Is there a complete gap above band 1 of a hexagonal lattice with plane group p3?

An atom in the infinite continuum has H = −∇² + V with

V = −[cos(2x − y) + cos(x − 2y) + cos(x + y)] − 1.5 [sin(2x − y) − sin(x − 2y) − sin(x + y)] − 0.8 [sin 2x − sin 2y − sin(2x − 2y)].

The coordinates are the phases bᵢ·r of the cell's reciprocal basis, so ∇² = ∂x² + ∂x∂y + ∂y², with energies in units of ħ²b₁²/2m. Reciprocal vectors G = (h, j) have integer entries, and |G|² = h² + hj + j². Bound Δ = min E₂(k) − max E₁(k), over the whole Brillouin zone of the primitive cell.

Bounds are rounded outwards (lower ones down, upper ones up), and squared distances are rounded up. Percentages and bounds on Δ come from the printed numbers, unless marked “before rounding” or “by slope”.

Term by term V ≥ −(1×3 + 1.5×3 + 0.8×3) = −9.9, and subdividing the cell proves V ≥ v = −5.08. Treated as separate oscillators (uncertified), the wells give Δ ≈ 0.83.

well at (in units of π) | per primitive cell | V | curvatures κ | quanta √(2κ) | lowest level
(4/3, 2/3) | 1 | −5.08 | 8.66, 8.66 | 4.16, 4.16 | −0.92
(0.56, 0.72) | 3 | −3.05 | 3.79, 6.47 | 2.75, 3.60 | 0.13
(0, 0) | 1 | −3.00 | 4.50, 4.50 | 3.00, 3.00 | 0
(2/3, 4/3) | 1 | −0.92 | 0.343, 0.343 | 0.828, 0.828 | −0.09

Symmetry and time reversal leave 1/6 of the zone, a triangle with corners Γ = (0, 0), K′ = (2/3, −1/3) and K = (1/3, 1/3), where |k|² ≤ 1/3. Plane waves up to a cutoff give upper bounds. On the rest H(k) ≥ d(G) = (|G| − |k|max)² − 5.08. If every d exceeds −0.7, subtracting Σ V|G⟩⟨G|V/(d + 0.7) over them (Schur) gives a lower matrix, whose levels below −0.7 are lower bounds at every k. Where a coarse search puts the edges, the two matrices give:

G² up to | waves | least d | E₁ at K′ | E₂ at (2/15, −1/15)
3 | 13 | (√4 − 0.577)² − 5.08 ≈ −3.1 | ≤ −0.793, no lower bound | ≤ −0.504, no lower bound
4 | 19 | (√7 − 0.577)² − 5.08 ≈ −0.8 | ≤ −1.119, no lower bound | ≤ −0.593, no lower bound
13 | 55 | (√16 − 0.577)² − 5.08 ≈ 6.6 | [−1.496, −1.469] | [−0.8251, −0.8162]
27 | 97 | (√28 − 0.577)² − 5.08 ≈ 17.1 | [−1.48322, −1.48269] | [−0.82018, −0.82005]
49 | 187 | (√52 − 0.577)² − 5.08 ≈ 38.9 | [−1.483068, −1.483066] | [−0.820129, −0.820128]

With 187 waves, the symmetry points and corners show that Δ ≤ −0.819 + 1.484 = 0.665:

k | levels for V = 0 | E₁ | E₂
Γ | 0, 1 (×6) | [−1.493, −1.492] | [−0.820, −0.819]
M = (1/2, 0) | 1/4 (×2) | [−1.485, −1.484] | [−0.814, −0.813]
K′ | 1/3 (×3) | [−1.484, −1.483] | [−0.805, −0.804]

In between, use that H(k) − |k|² is affine in k. Cut the domain into six cells and freeze the lowest state of each centre. Its energy is at least E₁ and convex in k, so the corners prove E₁ ≤ −1.451:

corners | top Ritz value there
Γ, (1/3, −1/6), (1/6, 1/6) | −1.466, −1.460, −1.460
(1/6, 1/6), (1/3, −1/6), (1/3, 1/12) | −1.471, −1.458, −1.475
(1/6, 1/6), (1/3, 1/12), K | −1.470, −1.476, −1.451
(1/3, −1/6), (1/2, 0), (1/3, 1/12) | −1.457, −1.466, −1.476
(1/3, −1/6), K′, (1/2, 0) | −1.458, −1.454, −1.456
(1/3, 1/12), (1/2, 0), K | −1.475, −1.468, −1.452

For E₂, cut the domain afresh, and in each cell add to the lower matrix a large multiple of the projector on the centre's lowest state. That has rank one, so the least eigenvalue μ is still at most E₂. For any point c, μ − |k − c|² is concave in k, so its least value at the corners bounds the whole cell. With rounded entries this gives E₂ ≥ −0.849:

corners | μ there | c | squared distance to c | least difference
Γ, (1/3, −1/6), (1/6, 1/6) | −0.821, −0.820, −0.820 | (0.16, 0) | 0.026, 0.029, 0.029 | −0.849
(1/6, 1/6), (1/3, −1/6), (1/3, 1/12) | −0.818, −0.819, −0.816 | (0.25, 0) | 0.021, 0.021, 0.021 | −0.840
(1/6, 1/6), (1/3, 1/12), K | −0.821, −0.816, −0.807 | (0.24, 0.24) | 0.017, 0.019, 0.027 | −0.838
(1/3, −1/6), (1/2, 0), (1/3, 1/12) | −0.819, −0.817, −0.815 | (0.41, −0.09) | 0.018, 0.025, 0.023 | −0.842
(1/3, −1/6), K′, (1/2, 0) | −0.821, −0.807, −0.815 | (0.47, −0.15) | 0.022, 0.037, 0.028 | −0.844
(1/3, 1/12), (1/2, 0), K | −0.817, −0.815, −0.806 | (0.41, 0.15) | 0.016, 0.018, 0.026 | −0.833

Conversely, E₁ ≥ −1.483068 at K′ and E₂ ≤ −0.820162 at (1/12, 1/12), found by the bisection below, so Δ ≤ 0.662906. The slack is the distance to that, as a share of its size. Now bisect the worst cell repeatedly, each half keeping its parent's bound if that is better. Here the corner values and distances aren't rounded. For comparison, the last column uses only that √(E + 5.08) has slope at most 1 in k, with at least as many cells.

cells | max E₁ ≤ | min E₂ ≥ | Δ ≥ | slack | time | Δ ≥, by slope
1 + 1 | −1.371 | −0.927 | 0.444 | 33% | 70 ms | −1.972
6 + 6 | −1.451 | −0.848 | 0.603 | 9.0% | 0.5 s | −0.709
24 + 24 | −1.475 | −0.827 | 0.648 | 2.2% | 2.0 s | −0.024
100 + 100 | −1.4817 | −0.8210 | 0.6607 | 0.33% | 8.2 s | 0.319
400 + 400 | −1.483051 | −0.820233 | 0.662818 | 0.013% | 34 s | 0.491

So 0.662818 ≤ Δ ≤ 0.662906, and the gap is complete. Before rounding, the cutoff's uncertainty in the two levels behind the upper bound makes up under 1% of this interval. The cells that could still hold the edges are too spread out to locate them. The oscillator estimate is about 1.3 times the gap.

The same proof at other depths gives:

V scaled by | max E₁ | min E₂ | Δ
0.25 | [0.169, 0.172] | [0.146, 0.149] | [−0.026, −0.020]
0.5 | [−0.235, −0.234] | [−0.096, −0.095] | [0.138, 0.140]
0.75 | [−0.803, −0.798] | [−0.429, −0.427] | [0.369, 0.376]
1 | [−1.483068, −1.483051] | [−0.820233, −0.820162] | [0.662818, 0.662906]

The gap opens between 0.25 and 0.5 times this depth.